Second-order bounds on the dipole moment μ_z of AsH₂⁺

AsH₂⁺ lies in the yz plane, with z pointing from As along the bisector of its two equal bonds. It has As–H = 1.54 Å and ∠HAsH = 91°. Ĥ is the Coulomb Hamiltonian of 6 electrons (28 more are frozen) in 6 orbitals: 8a₁² 4b₂² 9a₁² of Hartree–Fock (RHF) in cc-pVDZ, and the 3 virtual combinations closest to the STO-3G space. Its rounded integrals define a finite-basis problem, not the continuum one. Energies are in Eh, with totals counted from E(RHF) = −2234.982 Eh. The Fock levels are 8a₁ −1.096 (75% on As), 4b₂ −0.777 (52% on H), 9a₁ −0.697 (79% on As), 4b₁ −0.261 (100% on As), 5b₂ 0.029 (52% on As) and 10a₁ 0.124 (54% on H). Percentages are uncertified weights of orbitals on sets of like atoms and, below, of vectors in excitations i → a of the RHF determinant (only the largest are listed).

ψ is the lowest of 56 ¹A₁ states (in C₂v), and A is the dipole moment μ_z, Σqz over all charges q, about the centre of nuclear charge (in D). Operators are projected on these states. Enclose ⟨A⟩ in ψ with a width quadratic in the error of the trial states φ: configuration interaction truncated by excitation rank. A sharp floor under the second level may be used. Bounds are rounded outwards. Widths are taken from the printed bounds; other table entries, intermediate steps and diagnostics use unrounded values.

As exceptions, shares of the width and ratios quoted in the text come from the printed numbers. The bound s on the sine of φ's angle to ψ is rounded up.

The one-electron matrix of A has the rounded eigenvalues −5.24, −4.94, −2.39, 0.29, 0.56, 3.28, and the frozen electrons add 8.27. Filling the unrounded ones from either end with 3 pairs gives A₋ = −16.9 ≤ A ≤ A₊ = 16.6. The second ¹A₁ level (88% 9a₁² → 4b₁²), rounded down, is β = 0.234. A verified Cholesky factorization of Ĥ − β plus a rank-one term proves that only ψ lies below it (this step needs the whole matrix, and is not timed below). Let E and a be the means in φ, r = (Ĥ − E)φ, σ = ‖r‖ and f = (A − a)φ. By Temple and Eckart, the sine of φ's angle to ψ is at most s = σ/√(σ² + (β − E)²).

For x ⊥ φ, subtracting [Ĥ, |x⟩⟨φ| − |φ⟩⟨x|] from A leaves ⟨A⟩ unchanged since ψ is an eigenstate (the hypervirial theorem). In φ, the mean becomes a′ = a − 2⟨r, x⟩ and the spread ρ = ‖f − Kx‖, where K is Ĥ − E projected off φ. Splitting ψ along and across φ then puts ⟨A⟩ between a′ ∓ 2sρ + s²(A∓ − a′ ∓ 2σ‖x‖), and solving Kx ≈ f removes the term linear in s.

CISDTQ has E = −0.0464 and σ = 0.006002, so s = 0.006002/√(0.006002² + 0.2804²) ≈ 0.022. It has a = 0.8411, ‖f‖ = 4.504 and ⟨r, f⟩ = −4.56×10⁻⁵. On f, K has mean 0.61722 and root mean square 0.62061, so the best multiple is x = (0.61722/0.62061²) f = 1.60 f, with ρ = 4.504×√(1 − (0.61722/0.62061)²) ≈ 0.470. With x minimizing ρ among m vectors f, Kf, …:
m | ms | ρ | ‖x‖ | a′ | 2sρ | lower | upper
0 | – | 4.50 | 0 | 0.8411 | 0.193 | 0.64 | 1.05
1 | 0.3 | 0.470 | 7.22 | 0.8413 | 0.0201 | 0.812 | 0.869
2 | 0.7 | 0.165 | 7.34 | 0.8410 | 0.00704 | 0.825 | 0.856
4 | 1 | 0.0716 | 7.38 | 0.8410 | 0.00306 | 0.829 | 0.852
8 | 2 | 0.00299 | 7.40 | 0.8411 | 0.000128 | 0.832 | 0.849
16 | 3 | 2.31×10⁻⁶ | 7.40 | 0.8411 | 9.90×10⁻⁸ | 0.832 | 0.849

At m = 8 the bounds are 0.8411 − 0.000128 − 0.000458×(17.74 + 0.089) and 0.8411 + 0.000128 + 0.000458×(15.76 + 0.089). The two terms in ρ are then 1.5% of the width, against 94% at m = 0. The last x is 50% 4b₂ → 5b₂ and 41% 9a₁ → 10a₁, and its largest contributions to a′ − a are −0.00017 (8a₁² 4b₂² 9a₁² → 4b₁² 5b₂² 10a₁²), 0.00016 (8a₁ 4b₂² 9a₁² → 4b₁² 5b₂² 10a₁) and 8.6×10⁻⁵ (8a₁² 4b₂ 9a₁² → 4b₁² 5b₂ 10a₁²).

Diagonalization gives 0.841, from which these errors are counted. Each row uses the first m within 15% of its best width, and the last column divides its width by 0.205, the distance from RHF's 1.046 to the uncertified true 0.841 (A₋ or A₊ marks a bound no better than that):
φ | dimension | σ | s | error of a | of the last a′ | width at m = 0 | m used | lower | upper | relative width
RHF | 1 | 0.219 | 0.684 | 0.21 | 0.063 | 31 | 2 | −10 | 11 | 100
CISD | 20 | 0.0528 | 0.186 | 0.017 | 0.0019 | 4.6 | 4 | 0.1 | 1.5 | 6.8
CISDT | 36 | 0.0512 | 0.181 | 0.015 | 0.0020 | 4.5 | 4 | 0.2 | 1.5 | 6.3
CISDTQ | 52 | 0.00600 | 0.0214 | 1.1×10⁻⁵ | 8.0×10⁻⁶ | 0.41 | 8 | 0.832 | 0.849 | 0.083
CISDTQ5 | 55 | 0.00573 | 0.0205 | 0.00018 | 9.3×10⁻⁶ | 0.40 | 8 | 0.833 | 0.848 | 0.073

From CISD to CISDTQ5, s falls 9.1-fold, the plain width 12-fold and the corrected one 93-fold. The RHF value, 1.0465, is first excluded by CISDTQ, and CISDTQ5 proves that correlation in this space lowers ⟨A⟩ by 0.198 to 0.214 D. ⟨A⟩ is positive, as CISD is the first to prove. Of the uncertified shift, −0.205, changes of occupation (chiefly 4b₂ −0.033, 9a₁ −0.046, 4b₁ +0.038, 5b₂ +0.035 and 10a₁ +0.028) supply −0.049. The other −0.156 is off-diagonal, A_pq times the density matrix, with its largest terms from 9a₁–10a₁ (2×2.27×(−0.0280) ≈ −0.13) and 8a₁–9a₁ (2×3.10×(−0.00757) ≈ −0.047).

Changing As–H from 1.54 Å, with new orbitals, CISDTQ5 gives:
As–H | RHF | range | s | m | ρ | a′ | lower | upper
1.30 Å | 1.18 | [−15, 15.7] | 0.014 | 8 | 0.0041 | 1.0375 | 1.0342 | 1.0405
1.80 Å | 1.03 | [−18.7, 17.7] | 0.035 | 8 | 0.0044 | 0.676 | 0.652 | 0.697
2.10 Å | 1.25 | [−20.6, 19.2] | 0.068 | 4 | 0.059 | 0.55 | 0.44 | 0.65
2.50 Å | 1.94 | [−23.2, 21.5] | 0.17 | 4 | 0.095 | 0.4 | −0.4 | 1.1

So ⟨A⟩ falls at each step up to 2.10 Å.